Quantum Max Cut on a 2×5 grid, with weights

On 10 qubits, hᵢⱼ = (1 − SWAPᵢⱼ)/2 projects on a singlet. Bound the top eigenvalue λ of Σ w hᵢⱼ over the 13 edges:
w = 3 on 1–6, 5–10
w = 2 on 1–2, 2–3, 2–7, 3–4, 4–5, 4–9, 6–7, 7–8, 8–9, 9–10
w = 1 on 3–8

Bounds are rounded outwards (lower ones down, upper ones up). Percentages come from the printed bounds, and the share of λ that the matching achieves is rounded down.

Any state's score bounds λ from below. A maximum cut, {1,3,5,7,9} | {2,4,6,8,10}, takes every edge, and scores 27/2 as a product state. Singlets on the matching 1–6, 2–3, 4–9, 5–10, 7–8 leave 1/4 on the other edges, and score 12 + 15/4 = 15.75.

From above, a star of d edges has Σh ≤ (d+1)/2, so the positive parts of 2⟨h⟩ − 1 form a fractional matching. Its dual, yᵢ + yⱼ ≥ w with y = 3 on {10}, 2 on {2,4,6,8} and 1 on {1} (0 elsewhere), gives λ ≤ (27 + 12)/2 = 19.5.

Squares of Hermitian operators are nonnegative, and expand by h² = h and {hᵢⱼ, hᵢₖ} = (hᵢⱼ + hᵢₖ − hⱼₖ)/2. Images are under the 4 symmetries generated by (1 5)(2 4)(6 10)(7 9) and (1 6)(2 7)(3 8)(4 9)(5 10).
  (9 − 5h₁,₂ − 7h₁,₆)² = 81 − 47.5h₁,₂ − 59.5h₁,₆ − 17.5h₂,₆, weight 15, 4 images
  (10 − 4h₁,₂ − 6h₂,₃ − 5h₂,₇)² = 100 − 42h₁,₂ − 57h₂,₃ − 50h₂,₇ − 12h₁,₃ − 10h₁,₇ − 15h₃,₇, weight 12, 4 images
  (7 − 4(h₂,₃ + h₃,₄) − 2h₃,₈)² = 49 − 28(h₂,₃ + h₃,₄) − 16h₃,₈ − 8h₂,₄ − 4(h₂,₈ + h₄,₈), weight 19, 2 images
The weighted sum is ≥ 0, with constant 4×15×81 + 4×12×100 + 2×19×49 = 11522. Dropping non-edges, each coefficient of −h should reach 608w:
  1–2, 4–5, 6–7, 9–10: 15×47.5 + 12×42 = 1216.5
  1–6, 5–10: 2×15×59.5 = 1785, short by 39 each
  2–3, 3–4, 7–8, 8–9: 12×57 + 19×28 = 1216
  2–7, 4–9: 2×12×50 = 1200, short by 16 each
  3–8: 2×19×16 = 608
Since h ≤ 1, λ ≤ (11522 + 110)/608 < 19.1316.

Diagonalization certifies 18.38652 ≤ λ ≤ 18.38653. Measured from the lower end, the stars are 6.1% off and these squares 4.1%. At level k of a hierarchy, a semidefinite program finds the best sum of squares of degree-k polynomials in Paulis or swaps:
  Pauli level 1 (15 moments): λ ≤ 27.0001, 47% off
  swap level 1 (193 moments): λ ≤ 18.4745, 0.48% off
  Pauli level 2 (193 moments, 0.2 s): λ ≤ 18.3963, 0.053% off
  swap level 1 plus products of two edges (553 moments, 0.5 s): λ ≤ 18.38653, <0.001% off

Uncertified ⟨h⟩ at swap level 1 (in brackets, the top eigenstate), for one edge of each symmetry class: 0.59 (0.58) on 1–2, 0.86 (0.87) on 1–6, 0.66 (0.64) on 2–3, 0.68 (0.69) on 2–7, 0.60 (0.63) on 3–8.

Total spin 5 scores 0. For each lower total spin S, the top eigenvalue, and its bound from swap level 1 with ⟨hS²⟩ = S(S+1)⟨h⟩ imposed:
  S = 4, irrep [9,1], dimension 10 − 1 = 9: x/2 ≈ 5.481, where x³ − 22x² + 148x − 296 = 0; bound 5.650
  S = 3, irrep [8,2], dimension 45 − 10 = 35: 10.472; bound 10.910
  S = 2, irrep [7,3], dimension 120 − 45 = 75: 14.155; bound 14.733
  S = 1, irrep [6,4], dimension 210 − 120 = 90: 16.968; bound 17.285
  S = 0, irrep [5,5], dimension 252 − 210 = 42: 18.387; bound 18.457
Only S = 0 has a bound reaching λ.

By the printed squares alone, the matching achieves 15.75/19.1316 ≥ 82.3% of λ.